The spinless Salpeter equation for a particle of mass 5 in a linear potential with an exponential centre

In the continuum in three dimensions (ħ = c = 1), H = √(p² + 25) + V(r), with V = r + e^(−3r). Bound the lowest level E for ℓ = 0, 1 and 2. Gaps are relative to the kinetic energy, without the rest mass.

Bounds are rounded outwards (lower ones down, upper ones up). Gaps and other percentages come from the printed numbers.

Two local substitutes for the root give lower bounds. One is Herbst's inequality, which in the sector ℓ is |p| ≥ C/r with C = 2Γ(ℓ/2 + 1)²/Γ(ℓ/2 + ½)². It's applied after √(p² + 25) ≥ s|p| + 5√(1 − s²) for any s in [0, 1]. The other uses that the square root is operator monotone: for any φ(r), 25 + p² ≥ M = 25 + φ′ + (2ℓ + 2)φ/r − φ², so H ≥ V + √M if M ≥ 0. From above, the root lies below each tangent (25 + p² + μ²)/(2μ), which gives a Schrödinger operator, and Ritz's method can take it exactly in momentum space. All bounds are proved in interval arithmetic. Brackets show the gap to the best bound on the other side.

For ℓ = 0, where the kinetic energy is about 0.293 (uncertified):
- With C = 2/π and s = 0.22, V + 0.22C/r ≥ 0.9964, with its minimum at r ≈ 0.56, and the mass adds about 4.8775, so E ≥ 5.873 (120%).
- φ = 4.5r/√(4 + r²) gives M = 25 + 13.5/√(4 + r²) − 20.25r²/(4 + r²) − 4.5r²/(4 + r²)^(3/2) and E ≥ 6.199 (8.8%), tightest at r ≈ 0.78.
- φ = 5.13589r/√(4 + r²) − 0.282r/√(0.04 + r²) gives M = 25 − 0.846/√(0.04 + r²) + 15.40767/√(4 + r²) − 0.079524r²/(0.04 + r²) + 2.89664196r²/√(0.16 + 4.04r² + r⁴) − 26.3773660921r²/(4 + r²) + 0.282r²/(0.04 + r²)^(3/2) − 5.13589r²/(4 + r²)^(3/2) and E ≥ 6.2220 (0.93%), tightest at r ≈ 0.54 and 1.4.
- The best φ solves a Klein–Gordon problem: a validated node count shows 25 + p² ≥ max(6.22436 − V, 0)², so E ≥ 6.22436 (0.13%).
- The nonrelativistic tangent μ = 5 adds 5 to the level of p²/10 + V, at most 1.238183, so E ≤ 6.23819 (4.7%).
- The tangent μ = 5.29 adds about 5.007949 to the level of p²/10.58 + V, at most 1.221908, so E ≤ 6.22986 (1.9%).
- The radial function e^(−1.9r) has ⟨V⟩ = 719881/746776 ≈ 0.963985 and ⟨p²⟩ = 3.61, so Jensen's inequality would put its kinetic term below 5.348832. Its momentum density, ∝ p²/(p² + 3.61)⁴, gives about 5.328467, so E ≤ 6.29246 (23%).
- Polynomials of 4, 6 and 8 terms times e^(−6r) give E ≤ 6.244917, 6.224760 and 6.224738 (1.6 s).
So 6.22436 ≤ E ≤ 6.224738, a gap of 0.13%. The last Ritz step gained 5.8% of that.

For ℓ = 1, where the kinetic energy is about 0.476 (uncertified):
- With C = π/2 and s = 0.35, V + 0.35C/r ≥ 1.5748, with its minimum at r ≈ 0.85, and the mass adds about 4.6837, so E ≥ 6.258 (71%).
- φ = 2.57r e^(−0.2r) gives M = 25 + 12.85e^(−0.2r) − 0.514r e^(−0.2r) − 6.6049r²e^(−0.4r) and E ≥ 6.587 (2.3%), tightest at r ≈ 1.1.
- φ = 2.586r e^(−0.2r) − 0.047r/(0.04 + r²) gives M = 25 + 12.93e^(−0.2r) − 0.5172r e^(−0.2r) − 6.687396r²e^(−0.4r) − 0.235/(0.04 + r²) + 0.243084r²e^(−0.2r)/(0.04 + r²) + 0.091791r²/(0.04 + r²)² and E ≥ 6.5931 (1.1%), tightest at r ≈ 0.94.
- The best φ gives E ≥ 6.59763 (0.10%).
- The nonrelativistic tangent μ = 5 adds 5 to the level of p²/10 + V, at most 1.627585, so E ≤ 6.62759 (6.3%).
- The tangent μ = 5.48 adds about 5.021022 to the level of p²/10.96 + V, at most 1.585074, so E ≤ 6.60610 (1.8%).
- The radial function r e^(−2.3r) has ⟨V⟩ ≈ 1.168187 and ⟨p²⟩ = 5.29, so Jensen's inequality would put its kinetic term below 5.503636. Its momentum density, ∝ p⁴/(p² + 5.29)⁶, gives about 5.483437, so E ≤ 6.65163 (11%).
- Polynomials of 4, 6 and 8 terms times r e^(−5r) give E ≤ 6.5983741, 6.5981325 and 6.5981279 (0.9 s).
So 6.59763 ≤ E ≤ 6.5981279, a gap of 0.10%. The last Ritz step gained 0.92% of that.

For ℓ = 2, where the kinetic energy is about 0.635 (uncertified):
- With C = 8/π and s = 0.42, V + 0.42C/r ≥ 2.1091, with its minimum at r ≈ 1.1, and the mass adds about 4.5376, so E ≥ 6.646 (49%).
- φ = 2.56r e^(−0.2r) gives M = 25 + 17.92e^(−0.2r) − 0.512r e^(−0.2r) − 6.5536r²e^(−0.4r) and E ≥ 6.9521 (0.79%), tightest at r ≈ 1.2.
- φ = 2.581r e^(−0.2r) − 0.038r/(0.04 + r²) gives M = 25 + 18.067e^(−0.2r) − 0.5162r e^(−0.2r) − 6.661561r²e^(−0.4r) − 0.266/(0.04 + r²) + 0.196156r²e^(−0.2r)/(0.04 + r²) + 0.074556r²/(0.04 + r²)² and E ≥ 6.9548 (0.36%), tightest at r ≈ 1.1 and 1.9.
- The best φ gives E ≥ 6.95655 (0.085%).
- The nonrelativistic tangent μ = 5 adds 5 to the level of p²/10 + V, at most 2.004466, so E ≤ 7.00447 (7.5%).
- The tangent μ = 5.63 adds about 5.035249 to the level of p²/11.26 + V, at most 1.931750, so E ≤ 6.96700 (1.6%).
- The radial function r² e^(−2.7r) has ⟨V⟩ ≈ 1.341670 and ⟨p²⟩ = 7.29, so Jensen's inequality would put its kinetic term below 5.682430. Its momentum density, ∝ p⁶/(p² + 7.29)⁸, gives about 5.659470, so E ≤ 7.00114 (7.0%).
- Polynomials of 4, 6 and 8 terms times r² e^(−5r) give E ≤ 6.9573137, 6.9570933 and 6.9570910 (1 s).
So 6.95655 ≤ E ≤ 6.9570910, a gap of 0.085%. The last Ritz step gained 0.43% of that.

The step from ℓ = 0 to ℓ = 1 is therefore between 0.37289 and 0.37377.